Six quantum particles joined as a network of 10 bonds: bounds from springs

Six distinguishable particles of mass 1, except that numbers 1 and 5 have mass 4, move in the two-dimensional continuum at zero total momentum. They are bonded along 13, 14, 16, 23, 24, 34, 35, 36, 45, 56, and H = Σpᵢ²/2mᵢ + Σ_bonds v(r), with ħ = 1. Bound the ground-state energy E for v = √r and v = r⁴.

Bounds are rounded outwards (lower ones down, upper ones up), and the constants in their formulas in the safe direction. Percentages come from the printed numbers.

If the kinetic energy is at least Σap², with each p conjugate to its bond, then E is at least the sum of the lowest levels e(a) of ap² + v. The naive split divides each particle's 1/2m equally among its bonds. Any springs kr²/2 on the bonds give a split that wastes nothing: if their ground state has ⟨r²⟩ = D on a bond, then a = kD²/2 and p = Σₗ⟨rₗ·r⟩pₗ/⟨r²⟩ (optimized Hall–Post). In the tables D, a and e are rounded down in turn, and sums count each bond of a row. For k = 1 the normal modes' z = ω² solve (4z − 3)(z − 3)(4z³ − 47z² + 163z − 148) = 0, and are 0.750, 1.42, 3, 4.40, 5.93, so Σω = ΣD ≈ 8.322.
bonds | naive a | D | a
13, 35 | 1/24 + 1/10 = 17/120 | 0.68758 | 0.23638
14, 45 | 1/24 + 1/8 = 1/6 | 0.74016 | 0.27391
16, 56 | 1/24 + 1/6 = 5/24 | 0.78272 | 0.30632
23 | 1/4 + 1/10 = 7/20 | 1.04070 | 0.54152
24 | 1/4 + 1/8 = 3/8 | 1.05846 | 0.56016
34 | 1/10 + 1/8 = 9/40 | 0.86443 | 0.37361
36 | 1/10 + 1/6 = 4/15 | 0.93738 | 0.43934

For v = √r, scaling gives e(a) ≥ 1.51575 a^(1/5). The best springs obey k ∝ 1/D^(3/4), solved by iteration (0.05 s) and rounded.
bond | naive e | e at k = 1 | tuned k | D | a | e
13 (×2) | 1.025 | 1.13592 | 1 | 0.71921 | 0.25863 | 1.15654
14 (×2) | 1.059 | 1.16990 | 0.94 | 0.78068 | 0.28644 | 1.18041
16 (×2) | 1.107 | 1.19636 | 0.9 | 0.83150 | 0.31112 | 1.20008
23 | 1.228 | 1.34075 | 0.66 | 1.24532 | 0.51177 | 1.32569
24 | 1.245 | 1.34986 | 0.65 | 1.27046 | 0.52457 | 1.33225
34 | 1.124 | 1.24483 | 0.82 | 0.94213 | 0.36391 | 1.23830
36 | 1.163 | 1.28584 | 0.77 | 1.01900 | 0.39976 | 1.26179
Summing over bonds gives E ≥ 11.142 (naive), 12.22564 (k = 1) and 12.23209 (tuned k). Parabolas α + 0.49 kr²/2 that touch v lie above it, so envelope theory gives Σα + Σω ≤ 7.986 + 7.608 × √0.49, and E ≤ 13.312. A Gaussian with variances sD has ⟨H⟩ ≤ 1.9020/s + 10.499 s^(1/4), so E ≤ 12.306 at s = 0.773. Write it as exp(−ρ²/4s). Any function of this hyperradius ρ sees at most −0.76080∇² + 6.0175 √ρ in 10 dimensions, the operator that reproduces those terms, so E ≤ 12.286. A sum of 50 Gaussians reaches 12.264 (14 s).
Thus 12.23209 ≤ E ≤ 12.264. Relative to the best upper bound, the three splits fall short by 9.1%, 0.31% and 0.26%, and the envelope misses by 8.5%. Tuning the springs closes 17% of the gap left at k = 1.

For v = r⁴, scaling gives e(a) ≥ 2.34482 a^(2/3). The best springs obey k ∝ D, solved by iteration (0.05 s) and rounded.
bond | naive e | e at k = 1 | tuned k | D | a | e
13 (×2) | 0.637 | 0.8964 | 0.72 | 0.77385 | 0.21558 | 0.8430
14 (×2) | 0.710 | 0.9889 | 0.77 | 0.82804 | 0.26397 | 0.9648
16 (×2) | 0.824 | 1.0655 | 0.8 | 0.86741 | 0.30096 | 1.0530
23 | 1.164 | 1.5578 | 0.99 | 1.06598 | 0.56247 | 1.5977
24 | 1.219 | 1.5933 | 1 | 1.08163 | 0.58496 | 1.6400
34 | 0.867 | 1.2163 | 0.87 | 0.93737 | 0.38221 | 1.2349
36 | 0.971 | 1.3551 | 0.94 | 1.01174 | 0.48110 | 1.4396
Summing over bonds gives E ≥ 8.563 (naive), 11.6241 (k = 1) and 11.6338 (tuned k). Parabolas α + 2.65 kr²/2 that touch v lie below it, so envelope theory gives Σα + Σω ≥ −3.127 + 7.680 × √2.65, and E ≥ 9.375. A Gaussian with variances sD has ⟨H⟩ ≤ 1.9203/s + 66.259 s², so E ≤ 11.815 at s = 0.244. Functions of its hyperradius see at most −0.76812∇² + 0.55216 ρ⁴ in 10 dimensions, so E ≤ 11.751. A sum of 50 Gaussians reaches 11.700 (6.5 s).
Thus 11.6338 ≤ E ≤ 11.700. Relative to the best upper bound, the three splits fall short by 27%, 0.65% and 0.57%, and the envelope misses by 20%. Tuning the springs closes 13% of the gap left at k = 1.